Electron capture from hydrogen (n = 3) into C⁵⁺ (n = 13)

An electron in ℝ³ has H = −½Δ − 6/r_A − 1/r_B in atomic units, with A and B fixed R apart. In ξ = (r_A+r_B)/R and η = (r_B−r_A)/R, the level 13oπ of CH⁶⁺ has axial angular momentum m = 1, one node in ξ and 10 nodes in η, and 14qπ has one more in η (the names are those of the united atom). How close do their energies E come for 60 ≤ R ≤ 100?

Bounds are rounded outwards (lower ones down, upper ones up). Percentages and the tables' bounds on the gap come from the printed numbers.

A's n = 13 parabolic state with n₁ = 1, n₂ = 10 has E ≈ −18/169 − 1/R − 117/(4R²) − 8957/(12R³), and B's n = 3 state with n₂ = 0 has E ≈ −1/18 − 6/R + 27/R² + 54/R³. To order 1/R these uncertified curves meet at 5/(155/3042) = 98.1, and with all their terms at 82.4. Their combinations have 10 + 0 = 10 or 11 nodes in η.

With E = −2p²/R², 2r_Ar_B(H−E) is the sum of X = −∂(ξ²−1)∂ + 1/(ξ²−1) + p²(ξ²−1) − 7Rξ on ξ > 1 and Y = −∂(1−η²)∂ + 1/(1−η²) + p²(1−η²) − 5Rη on |η| < 1. Both levels use X's second eigenvalue α, with Y's eleventh or twelfth β. Those never coincide, so 13oπ and 14qπ can't cross. As α + β grows with p and vanishes at a level, the level is above a trial energy exactly when α + β > 0 there. On Laguerre and Legendre series, X and Y are diagonal plus a sum of squares. Dropping the squares beyond a cut gives exact floors under α and β, and zeroing the coefficients beyond it gives ceilings.
At R = 82.185 and p = 20.546, 13oπ has α ≤ −466.00 and β ≤ 465.96, so α + β ≤ −0.04, and 14qπ has α ≥ −466.01 and β ≥ 466.04, so α + β ≥ 0.03. In Y, 422.1(1−η²) − 410.9η crests at η = −0.49 with the value 522.1, 56.1 above 13oπ's β ≈ 466.0, so the electron has to tunnel from B to A.

At 82.185, cuts at N Laguerre and L Legendre terms give:
N | L | 13oπ | 14qπ | apart by at least | time
3 | 24 | [−0.214, −0.123] | [−0.194, −0.114] | overlap | 10 ms
4 | 27 | [−0.146, −0.124] | [−0.134, −0.121] | overlap | 20 ms
4 | 30 | [−0.1278, −0.1249] | [−0.1268, −0.1244] | overlap | 20 ms
5 | 33 | [−0.125099, −0.125007] | [−0.125029, −0.124966] | overlap | 20 ms
6 | 36 | [−0.1250183, −0.1250171] | [−0.1249817, −0.1249806] | 0.0000354 | 20 ms
7 | 39 | [−0.1250173, −0.1250172] | [−0.1249808, −0.1249807] | 0.0000364 | 20 ms

From 60 to 100 the two trade places. The last column has each one's probability (uncertified) of being on B's side of the crest in Y's potential.
R | 13oπ | 14qπ | gap ≤ | on B
60 | [−0.150, −0.149] | [−0.139, −0.138] | 0.012 | 0.94, 0.15
82 | [−0.125154, −0.125153] | [−0.125060, −0.125059] | 9.5×10⁻⁵ | 0.96, 0.04
82.15 | [−0.125040, −0.125039] | [−0.125000, −0.124999] | 4.1×10⁻⁵ | 0.70, 0.30
82.185 | [−0.12501729, −0.12501728] | [−0.12498076, −0.12498075] | 3.66×10⁻⁵ | 0.49, 0.51
82.23 | [−0.124995, −0.124994] | [−0.124952, −0.124951] | 4.4×10⁻⁵ | 0.24, 0.76
82.3 | [−0.124966, −0.124965] | [−0.124901, −0.124900] | 6.6×10⁻⁵ | 0.08, 0.92
100 | [−0.1205, −0.1204] | [−0.1131, −0.1130] | 0.0075 | <0.01, >0.99

A table says nothing between its rows, but the product RE falls as R grows, by the virial theorem. So on a stretch [x, y] the gap is at least (y × 14qπ's floor at y − x × 13oπ's ceiling at x)/y. For instance,
on [94.2, 100], (94.2×0.1216 − 100×0.1131)/100 ≥ 0.00144;
on [90.4, 94.2], (90.4×0.1225 − 94.2×0.1165)/94.2 ≥ 0.00105;
on [87.8, 90.4], (87.8×0.1232 − 90.4×0.119)/90.4 ≥ 0.000656;
on [82.186, 82.199], (82.186×0.125016 − 82.199×0.124973)/82.199 ≥ 2.32×10⁻⁵;
on [82.173, 82.186], (82.173×0.125024 − 82.186×0.124981)/82.186 ≥ 2.32×10⁻⁵;
on [82.159, 82.173], (82.159×0.125033 − 82.173×0.124988)/82.173 ≥ 2.36×10⁻⁵;
on [62.5, 68.7], (62.5×0.1459 − 68.7×0.1314)/68.7 ≥ 0.00133;
on [60, 62.5], (60×0.1494 − 62.5×0.1362)/62.5 ≥ 0.00722.
40 stretches prove a gap of at least 2.00×10⁻⁵, 68 stretches (2.2 s) prove 3.40×10⁻⁵, and 121 stretches (4.1 s) prove 3.60×10⁻⁵. So the least gap is in [3.60×10⁻⁵, 3.66×10⁻⁵], which fixes it to 1.7%; its top end is 0.066% of hydrogen's n = 3 binding energy.

The slopes of the two series differ by 5/R² − 113/R³ − 2401/R⁴ = 0.000484 at R = 82.2. With that, Landau–Zener theory (no bound) gives even odds of capture in one passage at the radial speed π(3.66×10⁻⁵)²/(2 ln 2 × 0.000484) = 6.3×10⁻⁶.